Bazley's bounds for Hooke's atom

Two electrons in ℝ³ have H = ½(p₁² + p₂² + r₁² + r₂²) + V in oscillator units, with V = 3/r at distance r. In atomic units that is ω = 1/9. E is the second level with relative angular momentum 4 (a singlet) and an unexcited centre of mass.

Bounds are rounded outwards (lower ones down, upper ones up). Gaps and other percentages come from the printed numbers.

Write the state as f(r) times the free r⁴ exp(−r²/4). On f, H = 7 + K + V, and means ⟨…⟩ have the weight r¹⁰ exp(−r²/2). Here Krᵏ = k rᵏ − k(k + 9) rᵏ⁻², so Kr² = −22 + 2r² and Kr⁴ = −52r² + 4r⁴. ⟨Krᵏ⟩ = 0 and ⟨r⟩ = μ = (256/63)√(2/π) ≈ 3.242198 give ⟨r⁻¹⟩ = (1/10)μ, ⟨r²⟩ = 11, ⟨r³⟩ = 12μ, ⟨r⁴⟩ = 143, ⟨r⁵⟩ = 168μ, ⟨r⁶⟩ = 2145, ⟨r⁷⟩ = 2688μ, ⟨r⁸⟩ = 36465 and ⟨r⁹⟩ = 48384μ.

K has eigenfunctions f₀ = 1, f₁ = 1 − (1/11)r² and f₂ = 1 − (2/11)r² + (1/143)r⁴, at 0, 2 and 4, and ⟨f₁²⟩ = ⟨1 − (2/11)r² + (1/121)r⁴⟩ = 1 − 2 + 13/11 = 2/11 and ⟨f₂²⟩ = ⟨1 − (4/11)r² + (74/1573)r⁴ − (4/1573)r⁶ + (1/20449)r⁸⟩ = 1 − 4 + 74/11 − 60/11 + 255/143 = 8/143. If P projects on the first n, Schwarz's inequality gives Bazley's V ≥ P(PV⁻¹P)⁻¹P. K plus this smaller operator is an n × n matrix with all other levels untouched, so its levels are lower bounds. V⁻¹ = r/3 needs
⟨f₀|r|f₀⟩ = ⟨r⟩ = μ
⟨f₀|r|f₁⟩ = ⟨r − (1/11)r³⟩ = μ − (12/11)μ = −(1/11)μ
⟨f₁|r|f₁⟩ = ⟨r − (2/11)r³ + (1/121)r⁵⟩ = μ − (24/11)μ + (168/121)μ = (25/121)μ
⟨f₀|r|f₂⟩ = ⟨r − (2/11)r³ + (1/143)r⁵⟩ = μ − (24/11)μ + (168/143)μ = −(1/143)μ
⟨f₁|r|f₂⟩ = ⟨r − (3/11)r³ + (37/1573)r⁵ − (1/1573)r⁷⟩ = μ − (36/11)μ + (6216/1573)μ − (2688/1573)μ = −(47/1573)μ
⟨f₂|r|f₂⟩ = ⟨r − (4/11)r³ + (74/1573)r⁵ − (4/1573)r⁷ + (1/20449)r⁹⟩ = μ − (48/11)μ + (12432/1573)μ − (10752/1573)μ + (48384/20449)μ = (131/1859)μ.
Normalized, V⁻¹ ≈ [[1.081, −0.2304, −0.03195], [−0.2304, 1.228, −0.3202], [−0.03195, −0.3202, 1.361]], which is inverted before rounding.
For n = 2, inverting and adding K gives [[0.964, 0.181], [0.181, 2.848]], with second eigenvalue 1.906 + √(0.942² + 0.181²) ≈ 2.865 < 4, so E − 7 ≥ 2.865.
For n = 3, inverting and adding K gives [[0.970, 0.200, 0.070], [0.200, 2.909, 0.218], [0.070, 0.218, 4.788]], with second eigenvalue 2.903 < 6, so E − 7 ≥ 2.902.

From above, ⟨1/r − (1/11)r⟩ = (1/10)μ − (1/11)μ = (1/110)μ and ⟨1/r − (2/11)r + (1/121)r³⟩ = (1/10)μ − (2/11)μ + (12/121)μ = (21/1210)μ give the Ritz matrix [[0.973, 0.207], [0.207, 2.928]], with second eigenvalue 1.9505 + √(0.9775² + 0.207²) ≈ 2.950. Here are the bounds on E − 7, with gaps relative to V's shift of this level, about 0.911.
n | lower | upper | gap
2 | 2.865 | 2.951 | 9.4%
3 | 2.902 | 2.914 | 1.3%
4 | 2.9079 | 2.9111 | 0.35%
8 | 2.91035 | 2.91052 | 0.019%
16 | 2.9104943 | 2.9105016 | 0.00080%
32 | 2.91050084 | 2.91050112 | 3.1×10⁻⁵%
The last step divides the gap by 0.00080/(3.1×10⁻⁵) ≈ 26 ≈ 2^4.7, and 96% of the rest is the lower bound's, measured from the middle of the final enclosure. Even functions miss the cusp f′(0)/f(0) = 3/10. Inner projections and Rayleigh–Ritz on 6 powers of r, odd ones included (10 ms), give 2.91050110859 ≤ E − 7 ≤ 2.91050110867. Altogether 9.91050110859 ≤ E ≤ 9.91050110867.